N-representability conditions beyond T1 and T2: 7 electrons in 6 orbitals of CCl at 2.70 Å

CCl, with its nuclei 2.70 Å apart along z. We keep 7 electrons in 6 localized ROHF/cc-pVDZ orbitals of the doublet, and freeze the other 16. Filled in the mean field: 1 = s(C), 2 = σ(C–Cl), 3 = px(Cl). Half filled: 4 = px(C). Empty: 5 = py(C), 6 = σ*(C–Cl).

H = Σ h_pq E_pq + ½ Σ (pq|rs)(E_pq E_rs − δ_qr E_ps), where E_pq = a_p†a_q + b_p†b_q, and a and b annihilate up and down electrons. Our bounds are for this finite model, defined by these rounded integrals, with h_pq = h_qp, (pq|rs) = (qp|rs) = (rs|pq) and all others zero. All energies are in millihartree.
h11 = −2884, h22 = −2472, h33 = −2252, h44 = −2566, h55 = −2551, h66 = −2518, h12 = −101, h16 = −113, h26 = −118, h34 = −24
(11|11) = 599, (11|22) = 294, (11|33) = 185, (11|44) = 586, (11|55) = 577, (11|66) = 488, (22|22) = 427, (22|33) = 394, (22|44) = 292, (22|55) = 291, (22|66) = 361, (33|33) = 519, (33|44) = 189, (33|55) = 189, (33|66) = 276, (44|44) = 623, (44|55) = 551, (44|66) = 473, (55|55) = 605, (55|66) = 467, (66|66) = 476
(12|12) = 26, (14|14) = 121, (15|15) = 119, (16|16) = 88, (23|23) = 23, (24|24) = 7, (25|25) = 7, (26|26) = 124, (34|34) = 3, (36|36) = 9, (45|45) = 31, (46|46) = 25, (56|56) = 25
(11|12) = −6, (11|16) = −17, (11|26) = 151, (11|34) = 21, (22|12) = 20, (22|16) = 38, (22|26) = −56, (22|34) = −6, (33|12) = 9, (33|16) = 29, (33|26) = −115, (33|34) = −22, (44|12) = 4, (44|16) = 5, (44|26) = 142, (44|34) = 23, (55|12) = 4, (55|16) = 5, (55|26) = 138, (55|34) = 19, (66|12) = 12, (66|16) = 21, (66|26) = 84, (66|34) = 10
(12|16) = 47, (12|26) = 3, (12|34) = 1, (13|14) = 6, (13|24) = 1, (13|36) = 1, (13|46) = 1, (14|23) = 5, (14|24) = 4, (14|36) = 1, (14|46) = 9, (15|25) = 4, (15|56) = 9, (16|26) = −4, (23|24) = 1, (23|36) = −13, (23|46) = 3, (24|36) = 1, (24|46) = 13, (25|56) = 13, (26|34) = 15, (35|45) = 2, (36|46) = 1

We want a narrow window on the energy E of the lowest doublet. What should we reach for if even the three-index conditions T1 and T2 aren't enough? The variational 2-RDM (two-electron reduced density matrix) lower bound, or bootstrap, is a semidefinite program. Its unknowns are the one- and two-body moments (expectation values), and it minimizes ⟨H⟩ under conditions that the true state meets. The moments that it finds, the minimizer, need not be those of any state. They can be taken real, and averaged over spin rotations and the changes of orbitals' signs that leave H unchanged. For an open shell, averaging over rotations makes the program smaller but the bound weaker. We start with the sum rules ⟨N⟩ = 7, ⟨E_pq N⟩ = 7⟨E_pq⟩ and ⟨S²⟩ = ¾, and with ⟨O†O⟩ ≥ 0 for every O that removes two electrons (the P condition), adds two (Q) or moves one (G). Once we have added the three-index conditions, we set a target for the gap. At each step we try several further conditions, and keep the cheapest that meets the target, or else the cheapest that gains at least three quarters as much as the best.

For orbital 1, say, n1 = E11, q1 = n1 − 1, S1 is its spin, and z1 and s1 project on zero and single occupation. A configuration lists the number of electrons in each orbital. The upper bound comes from a trial state, here the lowest doublet eigenvector, at −10911.344. Its main configurations, with their weights rounded down, are 222010 79.7%, 202012 6.8%, 212011 5.4%, 221110 2.9%, 022210 1.8%, 211111 1.6%. Numbers are computed in floating point unless they are called proved. Proved bounds are rounded outwards. Unproved energies and gains can be off by 1 in their last digit, as we round them so that they add up. Working uses the printed numbers, an expectation value given without working uses the unrounded moments, and a 0 may be a small number rounded.

P, Q and G give −10930.346, which leaves a gap of 19.002. We show a few of the moments, rounded, in units of 10⁻³. We mostly pick ones that differ a lot from the trial state's, or that a test below depends on.
moment | meaning | trial state | minimizer
n4 | electrons in px(C) | 94 | 381
s5 | py(C) singly occupied | 1000 | 803
z1 | s(C) empty | 27 | 64
S1·S4 | spin correlation of s(C) and px(C) | 0 | 19
S1·S5 | spin correlation of s(C) and py(C) | 0 | 31
E62 | an electron from σ(C–Cl) to σ*(C–Cl) | 102 | 76
E51² | a pair from s(C) to py(C) | 0 | −102
Against the trial state, the minimizer changes the terms of H that move no electrons by +29.29. Among the others, it saves most on moving an electron from σ(C–Cl) to σ*(C–Cl) (−21.99), then a pair from s(C) to py(C) (−12.11), then a pair from s(C) to σ*(C–Cl) (−10.48).

Erdahl's T1 condition is ⟨O†O + OO†⟩ ≥ 0 for any sum O of products of three annihilators. The three-body terms cancel. T2 is like T1, but for products of a creator followed by two annihilators. The negative eigenvalues of the whole T1 matrix, over spin orbitals, add up to −488 in those units, with most weight on products of the orbitals 256 (23%), 146 (16%), 255 (9%) and 145 (8%). Those of T2 add up to −1869, led by 2†25 (8%), 5†26 (7%), 2†26 (7%) and 6†26 (6%).

To find the numbered tests, we scan thousands of simple inequalities at the minimizer, and pick a few that it breaks, favouring short ones with a large estimated gain. For contrast, we sometimes add one that it meets.

(1) W = S1·S2 − 3 S1·S5 vanishes unless s(C) has an unpaired electron. If only orbital 2 has one too, W ≥ −¾, and if only 5 has, W ≥ −¾. If both have, W is −½ in the quartet and ½ ± ½√13 in the doublets. So, rounding down, W ≥ −(11/8) s1.
⟨(11/8) s1 + S1·S2 − 3 S1·S5⟩ = (11/8)(12) + (−14) − 3(31) = −90.5, which is impossible. The trial state gives 1.9.

(2) While s(C) holds one electron, the other orbitals have spin 0 or 1, to make ½ in all. Then S1·S = ½(S² + S1² − (S − S1)²) is ¾ or −¼. So S1·S ≤ ¾ s1.
⟨S1·S⟩ = ⟨¾ s1 + S1·S2 + S1·S3 + S1·S4 + S1·S5 + S1·S6⟩ = ¾(12) + (−14) + (−4) + 19 + 31 + 11 = 52
⟨¾ s1 − S1·S⟩ = ¾(12) − 52 = −43, which is impossible. The trial state gives 2.6.

T2′ extends T2 by letting each of its two squares add its own single annihilators, on any of the same orbitals, to O.
Adding all of T1, which costs 2695, leaves 12.885. Adding all of T2′ as well, which costs 30201, leaves 0.866.

Step 1. Together they give −10912.210, which leaves a gap of 0.866. We set a target of 0.03. The unit is now 10⁻⁵.
moment | meaning | trial state | minimizer
q5 | excess electrons in py(C) | 0 | −4673
s5 | py(C) singly occupied | 100000 | 95140
S3·S4 | spin correlation of px(Cl) and px(C) | −3107 | −4326
S3·S5 | spin correlation of px(Cl) and py(C) | −1677 | −2628
E62 | an electron from σ(C–Cl) to σ*(C–Cl) | 10246 | 8944
Against the trial state, the minimizer changes the terms of H that move no electrons by +2.48. Among the others, it saves most on moving an electron from σ(C–Cl) to σ*(C–Cl) (−2.83), then a pair from s(C) to py(C) (−1.79).

(3) The spin of py(C) can couple to s(C) only while that holds one electron, and S1·S5 is −¾ in a singlet and ¼ in a triplet. So S1·S5 ≤ ¼ s1.
⟨¼ s1 − S1·S5⟩ = ¼(649) − 152 = 10.25, so it holds. The trial state gives 60.

(4) While px(Cl) holds one electron, the other orbitals have spin 0 or 1, to make ½ in all. Then S3·S = ½(S² + S3² − (S − S3)²) is ¾ or −¼. So S3·S ≥ −¼ s3.
⟨S3·S⟩ = ⟨¾ s3 + S1·S3 + S2·S3 + S3·S4 + S3·S5 + S3·S6⟩ = ¾(6292) + (−81) + (−109) + (−4326) + (−2628) + (−182) = −2607
⟨¼ s3 + S3·S⟩ = ¼(6292) + (−2607) = −1034, which is impossible. The trial state gives 159.

(5) The spin of px(Cl) can't pair fully with px(C) and py(C) at once. They have spin j ≤ 1, and its product with a spin ½ is at least −(j + 1)/2. So S3·(S4 + S5) ≥ −s3.
⟨s3 + S3·S4 + S3·S5⟩ = 6292 + (−4326) + (−2628) = −662, which is impossible. The trial state gives 163.

We can ask that a few orbitals have a positive reduced density matrix, with only the electron numbers and spins that the other orbitals can complete. Its higher moments are new unknowns, shared with any other condition on those orbitals. Three-positivity is ⟨O†O⟩ ≥ 0 for every O with terms of degree one and three, with the three-body moments as new unknowns.
A condition's cost is its number of Lagrange multipliers: one for an equation or inequality, and r(r + 1)/2 for each spin block with r rows, which makes 2034 for P, Q and G. Its least eigenvalue is that of its matrix at the current minimizer, in the moments' units, with a row for each distinct product of operators. Its gain is the rise in the bound when we add it and solve again. A density matrix has a row for each allowed state. Higher moments are chosen to make the least eigenvalue as large as possible, even where kept conditions share them.
To search for good orbitals for a type and size of condition, we find its least eigenvalue on up to 20 sets, and try those where it is lowest. Other candidates may just take the orbitals of a numbered test.
condition | cost | least eigenvalue | gain
(4) for every choice of orbitals | 6 | – | 0.186
density matrix of {3,4,5} | 104 | −25 | 0.168
density matrix of {1,3,4,5} | 846 | −8.9 | 0.212
density matrix of {2,3,4,5} | 846 | −8.8 | 0.171
density matrix of {3,4,5,6} | 846 | −8.8 | 0.176
density matrices of all triples | 2080 | −25 | 0.271
three-positivity on {2,3,4,5} | 5732 | −277 | 0.167
three-positivity on {1,2,3,4,5} | 21330 | −277 | 0.203
three-positivity on {2,3,4,5,6} | 21330 | −313 | 0.341
We keep the density matrices of all triples, and the gap falls to 0.595.

Step 2. The unit is now 10⁻⁴.
moment | meaning | trial state | minimizer
n4 | electrons in px(C) | 940 | 1172
q5 | excess electrons in py(C) | 0 | −147
s5 | py(C) singly occupied | 10000 | 9844
E62 | an electron from σ(C–Cl) to σ*(C–Cl) | 1025 | 941
E51² | a pair from s(C) to py(C) | 0 | −47

The Brillouin conditions are ⟨[H, E_pq]⟩ = 0, which holds in any eigenstate.
condition | cost | least eigenvalue | gain
Brillouin conditions | 15 | – | 0.000
density matrix of {1,2,3,6} | 846 | −0.22 | 0.153
density matrix of {1,2,5,6} | 846 | −0.18 | 0.155
density matrix of {2,3,4,6} | 846 | −0.14 | 0.059
three-positivity on {1,2,5,6} | 5732 | −1.6 | 0.072
three-positivity on {1,2,3,4,6} | 21330 | −3.8 | 0.335
three-positivity on {2,3,4,5,6} | 21330 | −8.3 | 0.125
We keep three-positivity on {1,2,3,4,6}, and the gap falls to 0.260.

Step 3.
moment | meaning | trial state | minimizer
n4 | electrons in px(C) | 940 | 1143
q5 | excess electrons in py(C) | 0 | −161
s5 | py(C) singly occupied | 10000 | 9827
E62 | an electron from σ(C–Cl) to σ*(C–Cl) | 1025 | 983
E51² | a pair from s(C) to py(C) | 0 | −56

condition | cost | least eigenvalue | gain
density matrix of {1,2,4,6} | 846 | −0.03 | 0.037
density matrix of {1,2,5,6} | 846 | −0.12 | 0.155
density matrix of {2,3,5,6} | 846 | −0.04 | 0.037
three-positivity on {1,2,5,6} | 5732 | −1.6 | 0.073
three-positivity on {1,2,3,5,6} | 21330 | −1.8 | 0.100
three-positivity on {1,2,4,5,6} | 21330 | −2.7 | 0.209
We keep three-positivity on {1,2,4,5,6}, and the gap falls to 0.051.

Step 4. The unit is now 10⁻⁵.
moment | meaning | trial state | minimizer
q5 | excess electrons in py(C) | 0 | −564
s5 | py(C) singly occupied | 100000 | 99391
n4q5 | electrons in px(C) times excess electrons in py(C) | 0 | −573
E62 | an electron from σ(C–Cl) to σ*(C–Cl) | 10246 | 10187
E51² | a pair from s(C) to py(C) | 0 | −184
Against the trial state, the minimizer changes the terms of H that move no electrons by +0.249. Among the others, it saves most on moving an electron from σ(C–Cl) to σ*(C–Cl) (−0.224), then a pair from s(C) to py(C) (−0.219).

condition | cost | least eigenvalue | gain
density matrix of {1,2,4,6} | 846 | −0.02 | 0.008
density matrix of {1,2,5,6} | 846 | −0.25 | 0.018
density matrix of {1,3,4,5} | 846 | −0.09 | 0.009
three-positivity on {2,3,4,6} | 5732 | 0.01 | 0.000
three-positivity on {1,2,3,4,5} | 21330 | −0.05 | 0.003
three-positivity on {2,3,4,5,6} | 21330 | −5.2 | 0.033
We keep three-positivity on {2,3,4,5,6}, and the gap falls to 0.018.

These four additions cost 66070, and meet the target. Leaving out each addition in turn would lose 0.003, 0.128, 0.188 and 0.033. So the density matrices of all triples, the costliest that the target can spare, could now be dropped, which would save 2080 and leave a gap of 0.021. With our additions but without T2′, the gap would be 0.019. For the member of the multiplet with Sz = S, which S₊ annihilates, instead of the average over rotations, P, Q, G, T1 and T2′ alone would leave 0.037.

For the conditions that we kept, the Lagrange multipliers write H as a constant plus terms with nonnegative expectation values (a sum-of-squares certificate, too long to print). Rounding them and the trial state, checking in exact arithmetic and rounding the result outwards proves −10911.362 ≤ E ≤ −10911.343.
Evaluating the certificate in the trial state shows where the remaining gap is, rounded so as to add up: 0.001 in all of T2′, 0.002 in the density matrices of all triples, 0.004 in three-positivity on {1,2,3,4,6}, 0.007 in three-positivity on {1,2,4,5,6} and 0.004 in three-positivity on {2,3,4,5,6}. The other conditions have under 0.001 each.